27 free fermions in a floor plan of ten rectangles

· · A ·
B C D ·
E F G H
I J · ·

The lettered columns are 1, 1, 3 and 2 wide, and the rows, from the top, 1, 3, 3 and 3 high. Spinless fermions fill the lowest 27 levels λₙ of the continuum −∇² in their union, which has hard walls. Bound each level and the total energy. Is Weyl's two-term formula a bound?

Bounds are rounded outwards (lower ones down, upper ones up). Gaps and percentages come from the printed numbers.

With area 45, the Li–Yau bound on the sum is 2π×27²/45 ≥ 101.7. Cutting the region into rectangles, and freeing each side that isn't entirely wall, lowers every level. A rectangle's levels are π² times the sum of (half-waves/length)² along x and y:

piece | size | hard on | levels/π²
AD | 3×4 | right, top | (1/6)² + (1/8)² = 25/576; (1/6)² + (3/8)² = 97/576; (1/2)² + (1/8)² = 17/64; (1/2)² + (3/8)² = 25/64; (1/6)² + (5/8)² = 241/576; (1/2)² + (5/8)² = 41/64; (5/6)² + (1/8)² = 409/576; too high: (1/6)² + (7/8)² = 457/576
BCEF | 2×6 | left, top | (1/4)² + (1/12)² = 5/72; (1/4)² + (1/4)² = 1/8; (1/4)² + (5/12)² = 17/72; (1/4)² + (7/12)² = 29/72; (3/4)² + (1/12)² = 41/72; (1/4)² + (3/4)² = 5/8; (3/4)² + (1/4)² = 5/8; (3/4)² + (5/12)² = 53/72; too high: (1/4)² + (11/12)² = 65/72
GH | 5×3 | right, bottom | (1/10)² + (1/6)² = 17/450; (3/10)² + (1/6)² = 53/450; (1/10)² + (1/2)² = 13/50; (1/2)² + (1/6)² = 5/18; (3/10)² + (1/2)² = 17/50; (1/2)² + (1/2)² = 1/2; (7/10)² + (1/6)² = 233/450; (1/10)² + (5/6)² = 317/450; (7/10)² + (1/2)² = 37/50; (3/10)² + (5/6)² = 353/450; too high: (9/10)² + (1/6)² = 377/450
IJ | 2×3 | left, right, bottom | (1/2)² + (1/6)² = 5/18; (1/2)² + (1/2)² = 1/2; too high: (1/2)² + (5/6)² = 17/18

Hard partitions raise every level:

piece | size | levels/π²
A | 3×1 | (1/3)² + 1 = 10/9; too high: (2/3)² + 1 = 13/9
BCDEFG | 5×6 | (1/5)² + (1/6)² = 61/900; (1/5)² + (1/3)² = 34/225; (2/5)² + (1/6)² = 169/900; (2/5)² + (1/3)² = 61/225; (1/5)² + (1/2)² = 29/100; (3/5)² + (1/6)² = 349/900; (2/5)² + (1/2)² = 41/100; (3/5)² + (1/3)² = 106/225; (1/5)² + (2/3)² = 109/225; (2/5)² + (2/3)² = 136/225; (3/5)² + (1/2)² = 61/100; (4/5)² + (1/6)² = 601/900; (1/5)² + (5/6)² = 661/900; (4/5)² + (1/3)² = 169/225; (3/5)² + (2/3)² = 181/225; (2/5)² + (5/6)² = 769/900; (4/5)² + (1/2)² = 89/100; 1 + (1/6)² = 37/36; (1/5)² + 1 = 26/25; (3/5)² + (5/6)² = 949/900; (4/5)² + (2/3)² = 244/225; 1 + (1/3)² = 10/9; too high: (2/5)² + 1 = 29/25
H, IJ | 2×3 | (1/2)² + (1/3)² = 13/36; (1/2)² + (2/3)² = 25/36; 1 + (1/3)² = 10/9; too high: (1/2)² + 1 = 5/4

Crouzeix–Raviart levels μₙ on triangles of diameter at most h give 1/λₙ ≤ 1/μₙ + (0.1893h)² (Liu). This proves λ₂₉ ≥ 10.3, which lets the Lehmann–Goerisch method turn 28 piecewise polynomial Ritz functions into lower bounds. Level by level, there are four lower bounds and two upper ones:

n | ≥ cut | ≥ enclosing 7×10 box | ≥ Liu | ≥ Lehmann | ≤ Ritz | ≤ partitioned
1 | 0.37 | 0.30 | 0.58 | 0.5915 | 0.5916 | 0.67
2 | 0.42 | 0.59 | 1.22 | 1.2311 | 1.2312 | 1.50
3 | 0.68 | 0.90 | 1.49 | 1.5043 | 1.5044 | 1.86
4 | 1.16 | 1.08 | 2.08 | 2.0919 | 2.0920 | 2.68
5 | 1.23 | 1.20 | 2.22 | 2.2420 | 2.2421 | 2.87
6 | 1.66 | 1.69 | 2.76 | 2.7889 | 2.7890 | 3.57
7 | 2.33 | 1.78 | 2.90 | 2.9293 | 2.9294 | 3.57
8 | 2.56 | 1.91 | 3.50 | 3.5337 | 3.5338 | 3.83
9 | 2.62 | 2.20 | 3.66 | 3.6974 | 3.6976 | 4.05
10 | 2.74 | 2.38 | 3.99 | 4.0401 | 4.0402 | 4.65
11 | 2.74 | 2.66 | 4.29 | 4.3331 | 4.3332 | 4.79
12 | 3.35 | 2.70 | 4.53 | 4.5847 | 4.5848 | 5.97
13 | 3.85 | 3.27 | 5.10 | 5.1650 | 5.1651 | 6.03
14 | 3.97 | 3.32 | 5.46 | 5.5269 | 5.5271 | 6.60
15 | 4.12 | 3.39 | 5.58 | 5.6493 | 5.6495 | 6.86
16 | 4.93 | 3.61 | 5.91 | 5.9955 | 5.9957 | 6.86
17 | 4.93 | 3.75 | 6.27 | 6.3546 | 6.3548 | 7.25
18 | 5.11 | 4.11 | 6.63 | 6.7230 | 6.7232 | 7.42
19 | 5.62 | 4.28 | 6.93 | 7.0362 | 7.0365 | 7.94
20 | 6.16 | 4.35 | 7.35 | 7.4725 | 7.4731 | 8.44
21 | 6.16 | 4.80 | 7.73 | 7.8600 | 7.8603 | 8.79
22 | 6.32 | 5.03 | 8.01 | 8.1470 | 8.1475 | 10.15
23 | 6.95 | 5.13 | 8.17 | 8.3100 | 8.3111 | 10.27
24 | 7.00 | 5.36 | 8.30 | 8.4729 | 8.4738 | 10.41
25 | 7.26 | 5.43 | 9.21 | 9.4068 | 9.4107 | 10.71
26 | 7.30 | 5.64 | 9.51 | 9.7016 | 9.7132 | 10.97
27 | 7.74 | 5.69 | 9.84 | 10.0437 | 10.0597 | 10.97

Below, bracketing sums the cut and partitioned columns, and the finer Liu row and the last row sum theirs. The other rows are separate runs. Rows with a polynomial degree use Lehmann–Goerisch and Ritz, on meshes that are plain or graded towards the re-entrant corners. Liu's totals are compared with the last upper bound.

method | size | total ≥ | total ≤ | gap/upper | time
bracketing | 4 and 4 pieces | 109 | 170 | 36% | –
Liu, h = 0.79 | 514 edges | 118.1 | – | 19% | 0.1 s
Liu, h = 0.20 | 8536 edges | 143.2 | – | 1.6% | 2.3 s
degree 2 | 155 functions | no bound, as Ritz value 28 is 11.86 | 156.3 | – | 20 ms
degree 3 | 367 functions | 131 | 147 | 11% | 70 ms
degree 3, graded | 673 functions | 134 | 147 | 8.8% | 0.1 s
degree 5, graded | 2801 functions | 145.433 | 145.471 | 0.026% | 0.4 s

With perimeter 34, Weyl's (45λ − 34√λ)/(4π) = n − 1/2 gives 0.827, 1.27, 1.68, 2.06, 2.44, 2.80, 3.16, 3.51, 3.86, 4.20, 4.54, 4.88, 5.22, 5.55, 5.88, 6.21, 6.54, 6.87, 7.19, 7.52, 7.84, 8.16, 8.48, 8.80, 9.12, 9.44, 9.76. It is over 0.6% too high for n = 1, 2, 3, 5, 7, 9, 10, 11, 12, 13, 15, 16, 17, 18, 19, 20, 23 and 24 and over 0.6% too low for n = 4, 8, 25, 26 and 27, so it bounds the levels from neither side. Its total is 148.